Bose–Hubbard model on the square lattice at filling 1/4

Each site of the infinite square lattice holds any number of bosons, n = b†b. A site has 4 neighbours.
H = −Σ_⟨ij⟩ K_ij + Σ u_i, with K_ij = b_i†b_j + h.c. and u = 20n(n − 1).
Bound e, the lowest energy per site at mean density ⟨n⟩ = 1/4.

Bounds and percentage ranges are rounded outwards (lower ends down, upper ends up). Gaps and other percentages come from the printed numbers.

Anderson's bound writes H as a sum of overlapping cluster Hamiltonians h, each at least its lowest level. A chemical potential handles the density: replacing u by v = u + 4n shifts e by 1. Each h conserves N = Σ n, so small N can be diagonalized (levels at or near the minimum are rounded down, to certified floors). For the tail of large N, h is bounded by a sum of one-site floors, since ±K_ij ≤ n_i + n_j.
A bond has h = −K₁₂ + ¼(v₁ + v₂). On |1, 1⟩, |2, 0⟩ (symmetrized) it is [2, −2; −2, 12]. For N = 0…2 the lowest levels are 0, −0.0001, 1.615. For whole n the floor is 5n² − 5n ≥ 0 on each end, so h ≥ 0 for all N. So e ≥ −1 + 2 × (−0.0001) ≥ −1.001.

For the star of bonds around a site, let h be 0.5u + 1.5n at the centre, plus the mean of 0.5u + 0.98n − 2K over its 4 neighbours. For N = 0…5 the lowest levels are 0, −0.3081, −0.3077, −0.104, 0.317, 1.895. For whole n the floor is 10n² − 10.5n ≥ 5n − 5.5 on the centre and 2.5n² − 2.755n ≥ 5n − 5.51 on each of 4 tips, so h ≥ 5N − 27.54, which is at least 2.46 from N = 6 on. The stars add up to H with u replaced by u + 2.48n, so e ≥ −0.62 − 0.3081 ≥ −0.929.

Trial states bound e from above. The best Gutzwiller product of one-site states that was found has probabilities P(0), P(1), … ≈ 0.751, 0.248, 0.001, <0.001, … with |⟨b⟩| = 0.45. From its unrounded amplitudes, on-site energy 0.0315 and hopping −0.816 give e ≤ −0.784. Products of clusters of 2 sites, holding 1/4 of the bonds, give −0.792. Those of 4 sites, holding 1/2 of the bonds, give −0.802.

In the table, a cluster's bonds first have equal weights within a class, each with its share of its ends. Then each u, n and bond gets its own weight. The chemical potential is optimized for every entry. Sectors up to the listed N are certified one by one, on symmetric states, which hold the lowest level by Perron–Frobenius. A double star is a bond and every bond that touches it. 'With all neighbours' adds every adjacent site, and all bonds among them. Gaps from the reweighted bounds to −0.802 are relative to T = 0.830, the size of the hopping energy in the cluster product.
clusters | sites | N ≤ | states in the largest sector | e ≥ (equal) | e ≥ (reweighted) | gap | seconds
bonds | 2 | 24 | 13 | −1.001 | −1.001 | 24% | 0.07
4-rings | 4 | 5 | 10 | −1.001 | −1.001 | 24% | 0.04
stars | 5 | 6 | 27 | −0.945 | −0.928 | 15% | 0.1
two 4-rings on one bond | 6 | 7 | 208 | −0.910 | −0.907 | 13% | 0.4
double stars | 8 | 8 | 373 | −0.915 | −0.896 | 11% | 0.6
bonds with all neighbours | 8 | 8 | 1747 | −0.902 | −0.894 | 11% | 0.9

Once averaged over the lattice's symmetries, a state has the same ⟨n⟩, ⟨u⟩ and ⟨K⟩ throughout each class, and reweighting exploits that. The optimum of the equally weighted bonds with all neighbours has these uncertified averages:
part | averages | its best share of the class's u or K
α: 2 sites of degree 4 | ⟨n⟩ = 0.24, ⟨u⟩ = 0.016 | 0.59
β: 2 sites of degree 1 | ⟨n⟩ = 0.24, ⟨u⟩ = 0.010 | 0.09
γ: 4 sites of degree 2 | ⟨n⟩ = 0.26, ⟨u⟩ = 0.012 | 0.32
1 bond α–α | ⟨K⟩ = 0.41 | 0.26
2 bonds α–β | ⟨K⟩ = 0.46 | 0.19
4 bonds α–γ | ⟨K⟩ = 0.45 | 0.47
2 bonds γ–γ | ⟨K⟩ = 0.49 | 0.08
After reweighting, ⟨u⟩ = 0.016 on sites and ⟨K⟩ = 0.45 on bonds. Leaving the weights of n, of u or of the bonds unoptimized gives −0.899, −0.895 or −0.902. With all weights free, also making equivalent sites agree on every P(n) up to n = 4 adds nothing visible. At the reweighted optimum (−0.894) the 8-site cluster has N = 2, and P(n) ≈ 0.751, 0.249, <0.001, … on a site of degree 4, against 0.751, 0.248, 0.001, <0.001, … in the cluster product. Thus −0.894 ≤ e ≤ −0.802, and the Gutzwiller bound is too high by 2.1% to 14% of T.

With the hopping scaled by s, using reweighted bonds with all neighbours:
s | e ≥ | Gutzwiller e ≤ | its largest |⟨b⟩|
1/4 | −0.220 | −0.189 | 0.44
1/2 | −0.443 | −0.384 | 0.44
3/4 | −0.667 | −0.582 | 0.45
5/4 | −1.122 | −0.990 | 0.46
3/2 | −1.352 | −1.199 | 0.46
2 | −1.816 | −1.625 | 0.46
As e is concave in s, the true hopping energy at s = 1 is at least (−1.816 + 0.802)/1 = −1.014 and at most (−0.802 + 0.22)/0.75 = −0.776.